Entropy of a three-colour vertex model on the square lattice

Each edge of the infinite square lattice has one of the colours a, b, c. Counting the distinct colours on its four edges, a vertex has Boltzmann weight 1 with three colours; and is otherwise forbidden. Bound κ = lim Z^(1/N), where Z sums these weights on a rectangle of N vertices, with the outgoing edges free. The entropy per vertex is ln κ.

Bounds are rounded outwards (lower ones down, upper ones up). Gaps and percentages come from the printed numbers.

Let λₙ and μₙ be the growth factors of Z per row on an open strip and on a cylinder, with rows of n vertices. Building Z column by column instead uses a matrix S that is symmetric, because the weights are mirror symmetric. Rayleigh's principle for S, with half of a strip as trial vector, gives κ^(n−m) ≥ λₙ/λₘ for even m < n, and tr Sⁿ gives κⁿ ≤ μₙ for even n (Calkin–Wilf).

Each growth factor is the top eigenvalue of a transfer matrix T, in which a row stands for the n edges that lead to the next. Rows equivalent under spatial symmetry or any permutation of the states form one class. Entry (i, j) sums the weights of all rows of class j that can follow one of class i. Rows that are forbidden, or that nothing can follow, are left out.

With no vertices a row is one free edge, so λ₀ = 3.
Strip of 1, on a alone: λ₁ = 12.
Strip of 2, on aa, ab: T = [24 30; 15 30], so λ₂ = 27 + 3√51 ≈ 48.424.
Cylinder of 2, joined both ways round, on aa, ab: T = [12 12; 6 9], so μ₂ = (21 + 3√33)/2 ≈ 19.117.
Strip of 3, on aaa, aab, aba, abc: T = [44 116 36 44; 29 104 30 41; 18 60 41 40; 22 82 40 33] maps (24, 20, 15, 17) to (4664, 3923, 2927, 3329), so 4664/24 ≤ λ₃ ≤ 3923/20. Numerically, λ₃ ≈ 195.62.
Cylinder of 3, on aaa, aab, abc: T = [14 48 18; 8 37 14; 9 42 11] has the characteristic factor x³ − 62x² − 55x + 656, so μ₃ ≈ 62.710.
Strip of 4, on aaaa, aaab, aaba, aabb, aabc, abab, abac, abba, abbc, abca: T = [88 204 160 110 152 42 92 86 60 74; 51 191 98 78 143 39 100 72 79 55; 40 98 126 68 121 37 86 50 40 60; 55 156 136 134 170 31 78 58 46 60; 38 143 121 85 129 43 89 53 51 46; 21 78 74 31 86 65 116 22 29 42; 23 100 86 39 89 58 107 33 42 41; 43 144 100 58 106 22 66 104 84 62; 30 158 80 46 102 29 84 84 76 64; 37 110 120 60 92 42 82 62 64 39] maps (33, 28, 22, 29, 24, 16, 18, 24, 23, 21) to (26300, 22005, 17232, 22751, 19182, 12673, 14191, 19147, 18040, 16816), so 17232/22 ≤ λ₄ ≤ 16816/21. Numerically, λ₄ ≈ 790.40.
Cylinder of 4, on aaaa, aaab, aabb, aabc, abab, abac: T = [36 136 84 112 12 28; 17 86 50 86 10 27; 21 100 72 92 6 18; 14 86 46 75 11 26; 6 40 12 44 21 36; 7 54 18 52 18 34] maps (46, 30, 35, 28, 15, 18) to (12496, 8156, 9476, 7567, 4091, 4910), so 7567/28 ≤ μ₄ ≤ 4910/18. Numerically, μ₄ ≈ 271.22.

Each eigenvalue lies between a Rayleigh quotient and the largest ratio (Tv)ᵢ/vᵢ of a positive vector (Collatz–Wielandt), and what follows uses those enclosures unrounded, or the exact values. The table skips some odd n, takes the best m, and gives the least gap so far in ln κ over the entropy, Δ ≈ 1.40 per vertex.
n | m | κ ≥ | κ ≤ | gap/Δ | time
1 | 0 | 4.0000 | – | – | <0.01 s
2 | 0 | 4.0176 | 4.3723 | 6.0% | <0.01 s
3 | 2 | 4.0397 | – | 5.7% | <0.01 s
4 | 2 | 4.0401 | 4.0582 | 0.32% | <0.01 s
5 | 4 | 4.0404 | – | 0.31% | <0.01 s
6 | 4 | 4.0405 | 4.0421 | 0.028% | 0.02 s
8 | 6 | 4.04051 | 4.04068 | 0.0030% | 0.1 s
10 | 8 | 4.040510 | 4.040531 | 0.00037% | 2 s
12 | 10 | 4.0405105 | 4.0405132 | 4.8×10⁻⁵% | 17 s

Parity matters here: μ₃^(1/3) = 3.973 is below κ. In ln κ, the row n = 4 lies 0.0073% of Δ below the best lower bound and 0.31% above the best upper one, whereas the naive λ₄^(1/4) = 5.302 lies 19% above the upper.

Altogether 1.39637104 ≤ ln κ ≤ 1.39637172. Averaging each vertex weight independently, like Pauling, gives κ ≈ 9 × 36/81 = 4.0000, whose logarithm lies 0.72% of Δ below the lower bound.